# Decoupling the two spins with squares of Cholesky vectors: one C–C σ bond and one C–H σ bond of pentalene

Pentalene (C₈H₆, SMILES C1=CC2=CC=CC2=C1, with its heavy atoms numbered from the left). Bond lengths in Å: C4–C5 1.47; C5–H12 1.07. We keep 4 electrons in 4 localized RHF/6-31G orbitals, and freeze the other 50. Filled in the mean field: 1 = σ(C4–C5), 2 = σ(C5–H12). Empty: 3 = σ*(C5–H12), 4 = σ*(C4–C5). The exchange integrals (pq|pq) listed below are rounded up, to keep the repulsion positive.

H = Σ h_pq E_pq + ½ Σ (pq|rs) (E_pq E_rs − δ_qr E_ps), where E_pq = a†_p↑ a_q↑ + a†_p↓ a_q↓. It is defined by these rounded integrals, in millihartree, with h_pq = h_qp and (pq|rs) = (qp|rs) = (rs|pq). Any others are zero.
h11 = −2256, h22 = −2171, h33 = −1256, h44 = −1255, h12 = −126, h13 = −33, h14 = 180, h23 = −190, h24 = 50, h34 = 64
(11|11) = 705, (11|22) = 400, (11|33) = 408, (11|44) = 646, (22|22) = 695, (22|33) = 652, (22|44) = 418, (33|33) = 662, (33|44) = 427, (44|44) = 642
(12|12) = 16, (13|13) = 19, (14|14) = 154, (23|23) = 160, (24|24) = 23, (34|34) = 23
(11|12) = 11, (11|13) = −9, (11|14) = 2, (11|23) = 98, (11|24) = −34, (11|34) = −3, (22|12) = 16, (22|13) = 26, (22|14) = −98, (22|23) = 8, (22|24) = 5, (22|34) = −4, (33|12) = 10, (33|13) = 20, (33|14) = −104, (33|23) = −6, (33|24) = 7, (33|34) = 2, (44|12) = 7, (44|13) = −10, (44|14) = −3, (44|23) = 106, (44|24) = −25, (44|34) = 5
(12|13) = 14, (12|14) = −13, (12|23) = 10, (12|24) = −15, (12|34) = −14, (13|14) = −6, (13|23) = −7, (13|24) = −12, (13|34) = −18, (14|23) = −41, (14|24) = −6, (14|34) = −9, (23|24) = −6, (23|34) = 12, (24|34) = 18

Proved bounds are rounded outwards, and the gaps between them come from the printed numbers. Means, estimates and other approximate numbers below are rounded one at a time, so a list of them can miss its exact total in the last digit, and one that shows as zero may just be small. The bounds and gains that are used to compare choices come from unrounded coefficients, so a proof with rounded ones can differ from them. Choices that are combined are tuned again together, so their gains do not simply add.

The aim is to bound the lowest energy E of 4 electrons from below. Every level has a state with two electrons of each spin. One spin then has 6 states, against 36 for both together. So the plan is to pay for the repulsion between opposite spins with squares, and to solve what is left for each spin exactly.

## A trial state

H is small enough to diagonalize numerically, so we use the ground state and its energy to choose a short trial state, allowing up to seven configurations and 26 determinants in all. For an upper bound, mix these configurations, where |2200⟩ means a†_1↑ a†_1↓ a†_2↑ a†_2↓ acting on the vacuum, and so on:
φ1 = |2200⟩
φ2 = |2020⟩
φ3 = |0202⟩
φ4 = |↑↑↓↓⟩ − 2|↑↓↑↓⟩ + |↑↓↓↑⟩ + |↓↑↑↓⟩ − 2|↓↑↓↑⟩ + |↓↓↑↑⟩
φ5 = |0022⟩
φ6 = |2002⟩
The determinant |2200⟩ has the energy −2·2256 − 2·2171 + 705 + 695 + 4·400 − 2·16 = −5886. By the Slater–Condon rules, the lower triangle of ⟨φi|H + 5886|φj⟩ is
φ1: 0
φ2: 160, 1823
φ3: 154, 0, 1997
φ4: −246, −162, −162, 24402
φ5: 0, 154, 160, −246, 3830
φ6: 23, 23, 16, 84, 19, 2487
Take ψ = 100 φ1 − 9 φ2 − 8 φ3 + φ4 + φ5 − φ6. Then ⟨ψ|H + 5886|ψ⟩ = −281862 and ⟨ψ|ψ⟩ = 10159, so E ≤ −5886 − 281862/10159 ≤ −5913.7.

## The repulsion between the spins

For one spin, let δn1 be the occupation of orbital 1 less its value in φ1, let T12 = a†_1 a_2 + a†_2 a_1, and so on, and let X_pq be δn_p for p = q and T_pq for p < q. Then
H = −2200 + H↑ + H↓ + C, with C = Σ (pq|rs) X_pq↑ X_rs↓.
Here H↑ has all the terms that act only on up electrons, along with the mean field of the down electrons in φ1, and likewise H↓. Eliminate δn4, since the δn add up to zero, and factorize C by Cholesky's method, each time taking the largest remaining diagonal element among the T that excite φ1. With the vectors rounded, and their weights lowered to keep the rest positive,
C = 156 L1↑ L1↓ + 142 L2↑ L2↓ + 22 L3↑ L3↓ + 11 L4↑ L4↓ + C′
L1 = T23 − 0.05 δn1 − 0.61 δn2 − 0.7 δn3 + 0.06 T12 − 0.04 T13 − 0.26 T14 − 0.04 T24 + 0.08 T34
L2 = T14 + 0.02 δn1 − 0.83 δn2 − 0.9 δn3 − 0.07 T12 − 0.05 T13 − 0.05 T24 − 0.04 T34
L3 = T24 − 0.41 δn1 + 0.91 δn2 + 0.95 δn3 − 0.68 T12 − 0.56 T13 − 0.02 T14 + 0.01 T23 + 0.81 T34
L4 = T13 − 0.37 δn1 + 3.26 δn2 + 2.69 δn3 + 0.48 T12 − 0.07 T14 − 0.06 T23 − 0.02 T24 − 0.68 T34
Exact elimination shows that the matrix of C′ is positive too, so C′ is a sum of more such terms.

## The plain squares

The square (L↑ + L↓)² shows that L↑ L↓ ≥ −½ L↑² − ½ L↓². Using this for every term cancels the repulsion within each spin too, and leaves each spin the one-electron operator
F = −2021 − 493 δn1 − 428 δn2 + 432 δn3 + 452 δn4 − 79 T12 − 5 T13 + 5 T14 + 5 T23 + 2.5 T24 + 52.5 T34
Its lowest eigenvalue, rounded down and checked in exact arithmetic, gives Onsager's bound, E ≥ −2200 − 2·2021.1 = −6242.2, which is about 328.5 below the upper bound. In φ1, each T_ia from a filled to an empty orbital has ⟨T_ia²⟩ = 1, so these squares have the mean Σ (ia|ia) = 19 + 154 + 160 + 23 = 356.

## Squares that nearly vanish

Let A be the anti-Hermitian partner of L, with a†_i a_a − a†_a a_i in place of each such T_ia, and no other terms. Then L + A annihilates φ1. For any w > 0 and any y,
w |L↑ + y A↑ + L↓/4w|² = ½ L↑ L↓ + w |L↑ + y A↑|² + L↓²/16w,
where |B|² = B†B, and the same square with the spins exchanged pays for the other half. The plain square has w = ¼ and y = 0. With y near 1, a larger w lowers φ1 less, but lowers the state that L excites more. Suppose that L has the weight K, and that the state excited by its first T lies Δ above φ1 in F. If nothing else mattered, the best values would be w = √(Δ² + K²)/4K and y = Δ/√(Δ² + K²), and would raise the bound by K + Δ − √(Δ² + K²).

That estimate takes each vector alone, and ignores all other states and terms. The last column is what each really adds to those above it, with every w and y tuned (computed, not proved).

| vector | K | Δ | estimated w | estimated gain | computed gain |
| --- | --- | --- | --- | --- | --- |
| L1 | 156 | 860 | 1.4 | 142.0 | 148.7 |
| L2 | 142 | 945 | 1.7 | 131.4 | 124.4 |
| L3 | 22 | 880 | 10.0 | 21.7 | 26.8 |
| L4 | 11 | 925 | 21.0 | 10.9 | 11.3 |

Treat L1, L2, L3 and L4, and keep the plain squares for the rest. Each spin is then left with the matrix F − Σ K (w |L + y A|² + L²/16w − ½ L²). Rounding can spoil the best w and y, so for a proof we tune them three times, with different safety margins, and keep the best rounded set.
Tuning gives (w, y) = (1.18, 0.92) for L1, (w, y) = (1.31, 0.98) for L2, (w, y) = (1.72, 1.08) for L3 and (w, y) = (1.27, 1.03) for L4. With one spin's occupations written in a row, the diagonal elements of its matrix are then about
1100: −1865, 1010: −1745, 0110: −1515, 1001: −1573, 0101: −1759, 0011: −1798
Its lowest eigenvector has a weight of about 0.99 on the mean field, and its lowest eigenvalue is at least −1865.6. So E ≥ −2200 − 2·1865.6 = −5931.2.

The lower bound is at most 17.5 below the upper bound. Evaluating each nonnegative part in ψ shows where that slack lies.

| part | slack |
| --- | --- |
| the squares for L1 | 1.9 |
| the squares for L2 | 1.5 |
| the squares for L3 | 2.6 |
| the squares for L4 | 1.5 |
| the plain squares for the rest of C | 6.8 |
| each spin's matrix, above its lowest eigenvalue | 3.2 |

We also tried measuring each X in the squares from a new centre, found by a numerical search. A proof with the new centres raises the bound by only about 0.4, so keep the simpler one.

## Result

So −5931.2 ≤ E ≤ −5913.7 is proved for this Hamiltonian. The window is 17.5 millihartree wide, against the 27.7 by which the upper bound lies below the mean-field determinant. Diagonalizing in floating point gives E ≈ −5914.5, which isn't part of the proof.

# The same method for one C–C σ bond and one C–H σ bond of pentalene with its C5–H12 bond stretched to 1.45 Å

Pentalene (C₈H₆, SMILES C1=CC2=CC=CC2=C1, with its heavy atoms numbered from the left), with its C5–H12 bond stretched from 1.08 to 1.45 Å. Bond lengths in Å: C4–C5 1.47. We keep 4 electrons in 4 localized RHF/6-31G orbitals, and freeze the other 50. Filled in the mean field: 1 = σ(C4–C5), 2 = σ(C5–H12). Empty: 3 = σ*(C5–H12), 4 = σ*(C4–C5). The exchange integrals (pq|pq) listed below are rounded up, to keep the repulsion positive.

H = Σ h_pq E_pq + ½ Σ (pq|rs) (E_pq E_rs − δ_qr E_ps), where E_pq = a†_p↑ a_q↑ + a†_p↓ a_q↓. It is defined by these rounded integrals, in millihartree, with h_pq = h_qp and (pq|rs) = (qp|rs) = (rs|pq). Any others are zero.
h11 = −2205, h22 = −1845, h33 = −1362, h44 = −1181, h12 = −107, h13 = −24, h14 = 153, h23 = −213, h24 = 46, h34 = 63
(11|11) = 706, (11|22) = 366, (11|33) = 385, (11|44) = 647, (22|22) = 578, (22|33) = 568, (22|44) = 374, (33|33) = 600, (33|44) = 396, (44|44) = 643
(12|12) = 15, (13|13) = 19, (14|14) = 153, (23|23) = 164, (24|24) = 19, (34|34) = 22
(11|12) = 6, (11|13) = −18, (11|14) = −3, (11|23) = 109, (11|24) = −35, (11|34) = −6, (22|12) = 20, (22|13) = 28, (22|14) = −80, (22|23) = 10, (22|24) = 6, (22|34) = −1, (33|12) = 15, (33|13) = 24, (33|14) = −92, (33|23) = 2, (33|24) = 7, (33|34) = 5, (44|12) = 3, (44|13) = −17, (44|14) = −2, (44|23) = 116, (44|24) = −26, (44|34) = 2
(12|13) = 14, (12|14) = −17, (12|23) = 14, (12|24) = −11, (12|34) = −12, (13|14) = −11, (13|23) = −4, (13|24) = −10, (13|34) = −15, (14|23) = −43, (14|24) = −9, (14|34) = −13, (23|24) = −5, (23|34) = 10, (24|34) = 17

The aim is to bound the lowest energy E of 4 electrons from below. Every level has a state with two electrons of each spin. One spin then has 6 states, against 36 for both together.

## A trial state

H is small enough to diagonalize numerically, so we use the ground state and its energy to choose a short trial state, allowing up to seven configurations and 26 determinants in all. For an upper bound, mix these configurations, where |20↑↓⟩ means a†_1↑ a†_1↓ a†_3↑ a†_4↓ acting on the vacuum, and so on:
φ1 = |2200⟩
φ2 = |2020⟩
φ3 = |0202⟩
φ4 = |↑↑↓↓⟩ − 2|↑↓↑↓⟩ + |↑↓↓↑⟩ + |↓↑↑↓⟩ − 2|↓↑↓↑⟩ + |↓↓↑↑⟩
φ5 = |0022⟩
φ6 = |20↑↓⟩ − |20↓↑⟩
φ7 = |↑↓20⟩ − |↓↑20⟩
The determinant |2200⟩ has the energy −2·2205 − 2·1845 + 706 + 578 + 4·366 − 2·15 = −5382. By the Slater–Condon rules, the lower triangle of ⟨φi|H + 5382|φj⟩ is
φ1: 0
φ2: 164, 1056
φ3: 153, 0, 2009
φ4: −258, −186, −186, 19968
φ5: 0, 153, 164, −258, 3079
φ6: −10, 134, 0, 444, 22, 2890
φ7: 8, −134, 0, −396, −18, −28, 2624
Take ψ = 100 φ1 − 15 φ2 − 7 φ3 + φ4 + φ5 + φ6 − φ7. Then ⟨ψ|H + 5382|ψ⟩ = −402240 and ⟨ψ|ψ⟩ = 10291, so E ≤ −5382 − 402240/10291 ≤ −5421.0.

## The repulsion between the spins

For one spin, let δn1 be the occupation of orbital 1 less its value in φ1, let T12 = a†_1 a_2 + a†_2 a_1, and so on, and let X_pq be δn_p for p = q and T_pq for p < q. Then
H = −2016 + H↑ + H↓ + C, with C = Σ (pq|rs) X_pq↑ X_rs↓.
Eliminate δn4, since the δn add up to zero, and factorize C by Cholesky's method, each time taking the largest remaining diagonal element among the T that excite φ1. With the vectors rounded, and their weights lowered to keep the rest positive,
C = 162 L1↑ L1↓ + 140 L2↑ L2↓ + 18 L3↑ L3↓ + 11 L4↑ L4↓ + C′
L1 = T23 − 0.04 δn1 − 0.65 δn2 − 0.7 δn3 + 0.09 T12 − 0.02 T13 − 0.26 T14 − 0.03 T24 + 0.06 T34
L2 = T14 − 0.02 δn1 − 0.74 δn2 − 0.84 δn3 − 0.09 T12 − 0.08 T13 − 0.01 T23 − 0.07 T24 − 0.07 T34
L3 = T24 − 0.52 δn1 + 1.19 δn2 + 1.18 δn3 − 0.63 T12 − 0.6 T13 − 0.03 T14 − 0.01 T23 + 0.91 T34
L4 = T13 − 0.6 δn1 + 4.11 δn2 + 3.64 δn3 + 0.56 T12 − 0.08 T14 − 0.08 T23 − 0.01 T24 − 0.5 T34
Exact elimination shows that the matrix of C′ is positive too, so C′ is a sum of more such terms.

## The plain squares

The square (L↑ + L↓)² shows that L↑ L↓ ≥ −½ L↑² − ½ L↓². Using this for every term cancels the repulsion within each spin too, and leaves each spin the one-electron operator
F = −1860.5 − 507.5 δn1 − 345 δn2 + 141.5 δn3 + 442.5 δn4 − 61.5 T12 − 7.5 T13 + 2.5 T14 + 3.5 T23 + 1.5 T24 + 53.5 T34
Its lowest eigenvalue, rounded down and checked in exact arithmetic, gives Onsager's bound, E ≥ −2016 − 2·1860.7 = −5737.4, which is about 316.4 below the upper bound. In φ1, each T_ia from a filled to an empty orbital has ⟨T_ia²⟩ = 1, so these squares have the mean Σ (ia|ia) = 19 + 153 + 164 + 19 = 355.

## Squares that nearly vanish

The last column is what each really adds to those above it, with every w and y tuned (computed, not proved).

| vector | K | Δ | estimated w | estimated gain | computed gain |
| --- | --- | --- | --- | --- | --- |
| L1 | 162 | 486.5 | 0.8 | 135.7 | 141.0 |
| L2 | 140 | 950 | 1.7 | 129.7 | 121.0 |
| L3 | 18 | 787.5 | 10.9 | 17.8 | 17.2 |
| L4 | 11 | 649 | 14.8 | 10.9 | 14.7 |

Treat L1, L2, L3 and L4, and keep the plain squares for the rest.
Tuning gives (w, y) = (0.7, 0.87) for L1, (w, y) = (1.26, 0.98) for L2, (w, y) = (1.06, 1.03) for L3 and (w, y) = (0.99, 1.14) for L4. With one spin's occupations written in a row, the diagonal elements of its matrix are then about
1100: −1712, 1010: −1659, 0110: −1535, 1001: −1359, 0101: −1521, 0011: −1558
Its lowest eigenvector has a weight of about 0.97 on the mean field, and its lowest eigenvalue is at least −1713.7. So E ≥ −2016 − 2·1713.7 = −5443.4.

The lower bound is at most 22.4 below the upper bound.

| part | slack |
| --- | --- |
| the squares for L1 | 2.3 |
| the squares for L2 | 2.7 |
| the squares for L3 | 3.6 |
| the squares for L4 | 2.3 |
| the plain squares for the rest of C | 6.1 |
| each spin's matrix, above its lowest eigenvalue | 5.3 |
| rounding of the total and of the rows above | 0.1 |

We also tried measuring each X in the squares from a new centre, found by a numerical search. A proof with the new centres raises the bound by only about 1.8, so keep the simpler one.

## Result

So −5443.4 ≤ E ≤ −5421.0 is proved for this Hamiltonian. The window is 22.4 millihartree wide, against the 39 by which the upper bound lies below the mean-field determinant. Diagonalizing in floating point gives E ≈ −5421.9, which isn't part of the proof.

# The same method for one C–C σ bond and one C–H σ bond of pentalene with its C5–H12 bond stretched to 2.40 Å

Pentalene (C₈H₆, SMILES C1=CC2=CC=CC2=C1, with its heavy atoms numbered from the left), with its C5–H12 bond stretched from 1.08 to 2.40 Å. Bond lengths in Å: C4–C5 1.47. We keep 4 electrons in 4 localized RHF/6-31G orbitals, and freeze the other 50. Filled in the mean field: 1 = σ(C4–C5), 2 = σ(C5–H12). Empty: 3 = σ*(C5–H12), 4 = σ*(C4–C5). The exchange integrals (pq|pq) listed below are rounded up, to keep the repulsion positive.

H = Σ h_pq E_pq + ½ Σ (pq|rs) (E_pq E_rs − δ_qr E_ps), where E_pq = a†_p↑ a_q↑ + a†_p↓ a_q↓. It is defined by these rounded integrals, in millihartree, with h_pq = h_qp and (pq|rs) = (qp|rs) = (rs|pq). Any others are zero.
h11 = −2110, h22 = −1385, h33 = −1316, h44 = −1071, h12 = −39, h13 = −5, h14 = 119, h23 = −238, h24 = 50, h34 = 73
(11|11) = 703, (11|22) = 307, (11|33) = 360, (11|44) = 645, (22|22) = 429, (22|33) = 442, (22|44) = 303, (33|33) = 490, (33|44) = 359, (44|44) = 641
(12|12) = 17, (13|13) = 23, (14|14) = 152, (23|23) = 175, (24|24) = 16, (34|34) = 22
(11|12) = −12, (11|13) = −27, (11|14) = −13, (11|23) = 132, (11|24) = −41, (11|34) = 5, (22|12) = 20, (22|13) = 23, (22|14) = −55, (22|23) = −8, (22|24) = 9, (22|34) = −5, (33|12) = 20, (33|13) = 20, (33|14) = −80, (33|23) = 22, (33|24) = 8, (33|34) = 4, (44|12) = −13, (44|13) = −24, (44|14) = 2, (44|23) = 132, (44|24) = −36, (44|34) = 11
(12|13) = 18, (12|14) = −24, (12|23) = 14, (12|24) = −5, (12|34) = −10, (13|14) = −12, (13|23) = 3, (13|24) = −7, (13|34) = −16, (14|23) = −44, (14|24) = −13, (14|34) = −14, (23|24) = −13, (23|34) = 17, (24|34) = 13

The aim is to bound the lowest energy E of 4 electrons from below. Every level has a state with two electrons of each spin. One spin then has 6 states, against 36 for both together.

## A trial state

H is small enough to diagonalize numerically, so we use the ground state and its energy to choose a short trial state, allowing up to seven configurations and 26 determinants in all. For an upper bound, mix these configurations, where |20↑↓⟩ means a†_1↑ a†_1↓ a†_3↑ a†_4↓ acting on the vacuum, and so on:
φ1 = |2200⟩
φ2 = |2020⟩
φ3 = |0202⟩
φ4 = |20↑↓⟩ − |20↓↑⟩
φ5 = |0022⟩
φ6 = |↑↑↓↓⟩ − 2|↑↓↑↓⟩ + |↑↓↓↑⟩ + |↓↑↑↓⟩ − 2|↓↑↓↑⟩ + |↓↓↑↑⟩
φ7 = |2↑↓0⟩ − |2↓↑0⟩
The determinant |2200⟩ has the energy −2·2110 − 2·1385 + 703 + 429 + 4·307 − 2·17 = −4664. By the Slater–Condon rules, the lower triangle of ⟨φi|H + 4664|φj⟩ is
φ1: 0
φ2: 175, 399
φ3: 152, 0, 2002
φ4: −26, 198, 0, 1952
φ5: 0, 152, 175, 24, 2413
φ6: −264, −204, −204, 186, −264, 16104
φ7: 0, 60, 0, 34, 0, −144, 714
Take ψ = 100 φ1 − 39 φ2 − 7 φ3 + 5 φ4 + 3 φ5 + φ6 + 3 φ7. Then ⟨ψ|H + 4664|ψ⟩ = −972834 and ⟨ψ|ψ⟩ = 11659, so E ≤ −4664 − 972834/11659 ≤ −4747.4.

## The repulsion between the spins

For one spin, let δn1 be the occupation of orbital 1 less its value in φ1, let T12 = a†_1 a_2 + a†_2 a_1, and so on, and let X_pq be δn_p for p = q and T_pq for p < q. Then
H = −1746 + H↑ + H↓ + C, with C = Σ (pq|rs) X_pq↑ X_rs↓.
Eliminate δn4, since the δn add up to zero, and factorize C by Cholesky's method, each time taking the largest remaining diagonal element among the T that excite φ1. With the vectors rounded, and their weights lowered to keep the rest positive,
C = 173 L1↑ L1↓ + 139 L2↑ L2↓ + 21 L3↑ L3↓ + 10 L4↑ L4↓ + C′
L1 = T23 − 0.8 δn2 − 0.63 δn3 + 0.08 T12 + 0.02 T13 − 0.25 T14 − 0.07 T24 + 0.1 T34
L2 = T14 − 0.11 δn1 − 0.65 δn2 − 0.77 δn3 − 0.15 T12 − 0.08 T13 − 0.01 T23 − 0.11 T24 − 0.07 T34
L3 = T13 − 0.19 δn1 + 1.93 δn2 + 1.71 δn3 + 0.73 T12 − 0.03 T23 − 0.36 T24 − 0.78 T34
L4 = T24 − 0.76 δn1 + 3.72 δn2 + 3.49 δn3 − 0.07 T12 − 0.04 T13 − 0.07 T14 − 0.12 T23 + 0.67 T34
Exact elimination shows that the matrix of C′ is positive too, so C′ is a sum of more such terms.

## The plain squares

The square (L↑ + L↓)² shows that L↑ L↓ ≥ −½ L↑² − ½ L↓². Using this for every term cancels the repulsion within each spin too, and leaves each spin the one-electron operator
F = −1642 − 537.5 δn1 − 231.5 δn2 − 67 δn3 + 409.5 δn4 − 22 T12 − 9.5 T13 − T14 − 12.5 T23 + 3 T24 + 78 T34
Its lowest eigenvalue, rounded down and checked in exact arithmetic, gives Onsager's bound, E ≥ −1746 − 2·1643.2 = −5032.4, which is about 285.0 below the upper bound. In φ1, each T_ia from a filled to an empty orbital has ⟨T_ia²⟩ = 1, so these squares have the mean Σ (ia|ia) = 23 + 152 + 175 + 16 = 366.

## Squares that nearly vanish

The last column is what each really adds to those above it, with every w and y tuned (computed, not proved).

| vector | K | Δ | estimated w | estimated gain | computed gain |
| --- | --- | --- | --- | --- | --- |
| L1 | 173 | 164.5 | 0.3 | 98.8 | 90.7 |
| L2 | 139 | 947 | 1.7 | 128.9 | 119.6 |
| L3 | 21 | 470.5 | 5.6 | 20.5 | 3.8 |
| L4 | 10 | 641 | 16.0 | 9.9 | 17.4 |

Treat L1, L2, L3 and L4, and keep the plain squares for the rest.
Tuning gives (w, y) = (0.29, 0.57) for L1, (w, y) = (1.19, 0.99) for L2, (w, y) = (0.39, 0.67) for L3 and (w, y) = (0.55, 1.54) for L4. With one spin's occupations written in a row, the diagonal elements of its matrix are then about
1100: −1527, 1010: −1494, 0110: −1271, 1001: −1111, 0101: −1260, 0011: −1264
Its lowest eigenvector has a weight of about 0.97 on the mean field, and its lowest eigenvalue is at least −1527.8. So E ≥ −1746 − 2·1527.8 = −4801.6.

The lower bound is at most 54.2 below the upper bound.

| part | slack |
| --- | --- |
| the squares for L1 | 10.0 |
| the squares for L2 | 5.5 |
| the squares for L3 | 10.4 |
| the squares for L4 | 7.8 |
| the plain squares for the rest of C | 11.9 |
| each spin's matrix, above its lowest eigenvalue | 8.5 |
| rounding of the total and of the rows above | 0.1 |

## Recentring

Each spin can now move away from the mean field without paying for the repulsion between the two spins' displacements. To make it pay, measure each X from a new centre x. Then
C = Σ (pq|rs) [(X↑ − x)_pq (X↓ − x)_rs + x_pq (X↑ + X↓ − x)_rs].
Treat the first term as before, with the same A, and give each spin its own linear term and half of the constant. The best centres are the means of the X in the lowest state, or mixture of states, that results.

In the present eigenvector, the largest means are about 0.13 for T13, −0.23 for T23 and 0.13 for T24. A numerical search leads to the centres −0.01 for δn1, −0.21 for δn2, 0.21 for δn3, 0.01 for δn4, 0.08 for T12, −0.04 for T13, 0.02 for T14, −0.01 for T23 and −0.09 for T34.
Tuning gives (w, y) = (0.31, 0.6) for L1, (w, y) = (1.17, 0.99) for L2, (w, y) = (0.43, 0.87) for L3 and (w, y) = (0.42, 1.14) for L4. With one spin's occupations written in a row, the diagonal elements of its matrix are then about
1100: −1522, 1010: −1495, 0110: −1262, 1001: −1072, 0101: −1246, 0011: −1246
Its lowest eigenvector has a weight of about 1.00 on the mean field, and its lowest eigenvalue is at least −1522.6. So E ≥ −1746 − 2·1522.6 = −4791.2.

The lower bound is at most 43.8 below the upper bound.

| part | slack |
| --- | --- |
| the squares for L1 | 6.9 |
| the squares for L2 | 5.6 |
| the squares for L3 | 8.6 |
| the squares for L4 | 5.2 |
| the plain squares for the rest of C | 11.2 |
| each spin's matrix, above its lowest eigenvalue | 6.3 |

## Result

So −4791.2 ≤ E ≤ −4747.4 is proved for this Hamiltonian. The window is 43.8 millihartree wide, against the 83.4 by which the upper bound lies below the mean-field determinant. Diagonalizing in floating point gives E ≈ −4748.9, which isn't part of the proof.